Finite-size gap criteria for a qubit chain with a matrix-product ground state

On an infinite chain with the states |0⟩, |1⟩, Ω has amplitudes ⋯A(s₁)A(s₂)⋯, where
A(0) = [[1,0,0], [0,−1,0], [0,0,2]]
A(1) = [[0,1,0], [0,0,−1], [−1,0,0]]
In H = Σhᵢ, each h projects 4 adjacent sites on the kernel of their density matrix in Ω. Bound the bulk gap Δ.

All bounds are rounded outwards (lower ones down, upper ones up). The percentage width comes from the printed bounds, as does the percentage after “at least”, which is rounded down.

The entries of A(s₁)A(s₂)A(s₃)A(s₄) give the 4-site states that occur in Ω:
(1,1): |0000⟩ + |0111⟩ − |1011⟩ + 2|1101⟩ + |1110⟩
(1,2): |0001⟩ − |0010⟩ + |0100⟩ − |1000⟩ + |1111⟩
(1,3): −|0011⟩ + |0101⟩ − 2|0110⟩ − |1001⟩ + 2|1010⟩ − 4|1100⟩
(2,1): |0011⟩ − 2|0101⟩ − |0110⟩ + 4|1001⟩ + 2|1010⟩ + |1100⟩
(2,2): |0000⟩ − |0111⟩ + 2|1011⟩ + |1101⟩ − |1110⟩
(2,3): |0001⟩ − 2|0010⟩ + 4|0100⟩ − 8|1000⟩ − |1111⟩
(3,1): −8|0001⟩ − 4|0010⟩ − 2|0100⟩ − |1000⟩ − |1111⟩
(3,2): −4|0011⟩ − 2|0101⟩ + 2|0110⟩ − |1001⟩ + |1010⟩ − |1100⟩
(3,3): 16|0000⟩ + 2|0111⟩ + |1011⟩ − |1101⟩ + 2|1110⟩
They span 9 of 16 dimensions. Products of length 4 span all 3×3 matrices and 5 sites have exactly 9 zero-energy states. So on any longer stretch those differ only by their end indices, and Ω is the infinite chain's only one. The range of h is the orthogonal complement, spanned by these vectors:
|0111⟩ − |1110⟩; 7|0000⟩ − 20|0111⟩ − 26|1011⟩ + 4|1101⟩ − 21|1110⟩
2|0001⟩ − |0010⟩ − 5|0100⟩ − 2|1000⟩; 7|0001⟩ − 13|0010⟩ + 2|0100⟩ + 7|1000⟩ − 15|1111⟩
2|0011⟩ − 4|0101⟩ − |0110⟩ − 2|1001⟩ − |1010⟩ − |1100⟩; |0011⟩ + |0101⟩ + |0110⟩ − 2|1001⟩ + 4|1010⟩ + 2|1100⟩; 2|0011⟩ + |0101⟩ + 4|0110⟩ + |1001⟩ + |1010⟩ − 2|1100⟩

H² is H plus anticommutators, and only those of overlapping terms can be negative. Projectors obey {h₁,h₂} ≥ −c(h₁ + h₂), where c² is the largest eigenvalue x < 1 of h₁h₂. Its distinct blocks with such an x above 0:
On the 11 states connected to |00000⟩ h₁ and h₂ have ranks 5 and 5; x = 0.241
On the 10 states connected to |00001⟩ h₁ and h₂ have ranks 4 and 4; x = 0.399
On the 11 states connected to |00011⟩ h₁ and h₂ have ranks 5 and 5; x = 0.663
So c ≤ 0.815, and likewise 1 at distance 2, and likewise 0.964 at distance 3: H² ≥ (1 − 2Σc)H has coefficient −4.558 and fails.

Finite-size criteria. Let εₘ be the least nonzero level of m consecutive terms. Here ε₈ ≥ 0.3289, so for weights wⱼ the translates of (Σwⱼhⱼ)² sum to at least ε₈(Σwⱼ)²H/8, by Cauchy–Schwarz. That sum counts the products of terms n apart with weight qₙ = Σwⱼwⱼ₊ₙ. Compared with q₃H², it lacks only products of commuting terms, which are ≥ 0, and h² = h and {h,h′} ≤ h² + h′² bound its excess.
Knabe's flat weights: w = (1, 1, 1, 1, 1, 1, 1, 1), q = (8, 7, 6, 5, 4, 3, 2, 1), so 5H² + 9H ≥ (8²/8)·0.3289H, which is empty unless ε₈ > 9/8.
Gosset and Mozgunov's j(m + 1 − j): w = (4, 7, 9, 10, 10, 9, 7, 4), q = (492, 462, 392, 301, 206, 121, 56, 16), so 301H² + 695H ≥ (60²/8)·0.3289H, which is empty unless ε₈ > 139/90.

The transfer map E(X) = ΣA(s)XA(s)ᵀ is [[1,1,0], [0,1,1], [1,0,4]] on X₁₁,X₂₂,X₃₃ and [[−1,−1,0], [0,−2,1], [−1,0,2]] on X₁₂,X₂₃,X₃₁ (likewise transposed). From (x³ + x² − 4x − 5)²(x³ − 6x² + 9x − 5) = 0 its top eigenvalue is λ = 4.104, with left eigenvector L = diag(1, 0.3222, 3.104) and right R = diag(1, 3.104, 9.634). The next in modulus is 2.08, so the correlation length is 1.47.

One site has density matrix [[0.929,0], [0,0.071]]. A single mode Σₓe^(ikx)(Oₓ − ⟨O⟩)Ω is orthogonal to Ω, so Δ is at most its energy f/S, where f and S are the Fourier sums over all x of ⟨O₀†HOₓ⟩ and of the connected Cₓ = ⟨O₀†Oₓ⟩. Cₓ and S come from unrounded values. Leaving out each O that repeats a bound:
O | ⟨O⟩ | C₀, C₁, C₂ | f | k | S | Δ ≤
|0⟩⟨0| | 0.929 | 0.0661, 0.0314, 0.0187 | 0.124 + 0.0802 cos k + 0.0352 cos 2k + 0.000684 cos 3k | 0 | 0.183 | 1.32
|0⟩⟨1| | 0 | 0.0711, −0.00578, 0.0125 | 0.1264 + 0.01320 cos k − 0.009849 cos 2k + 0.01842 cos 3k | π | 0.09782 | 0.869
|1⟩⟨0| | 0 | 0.929, −0.00578, 0.0125 | 1.32 + 0.413 cos k − 0.584 cos 2k − 0.121 cos 3k | π | 0.956 | 0.465
Optimizing a plane wave of one tensor B that replaces the A's on 1, 2, 3, 4, 5, 6 sites (9, 18, 36, 72, 144, 288 parameters, 0.6 s) gives Δ ≤ 0.404, 0.402, 0.402, 0.401, 0.399, 0.399 at k = π.

The lower bounds from each length follow, but no length makes a finite-size criterion positive. A semidefinite program also finds a γ for which H² − γH splits into positive m-term pieces and positive distant products, so Δ ≥ γ.
m | largest matrix | εₘ ≥ | unknowns in the program | γ | seconds
4 | 43 | 0.3041 | 532 | 0.248 | 0.2
5 | 86 | 0.3220 | 2420 | 0.351 | 4
6 | 171 | 0.3230 | – | not run | 0.04
7 | 342 | 0.3267 | – | not run | 0.2
8 | 683 | 0.3289 | – | not run | 1

So 0.351 ≤ Δ ≤ 0.399, a width of 12% of the upper bound. The level ε₈ ≤ 0.3290, with 17, 22, 15, 12, 9, 7, 9, 9% of its energy on successive terms, lies at least 6.2% below Δ: the ends put it inside the bulk gap.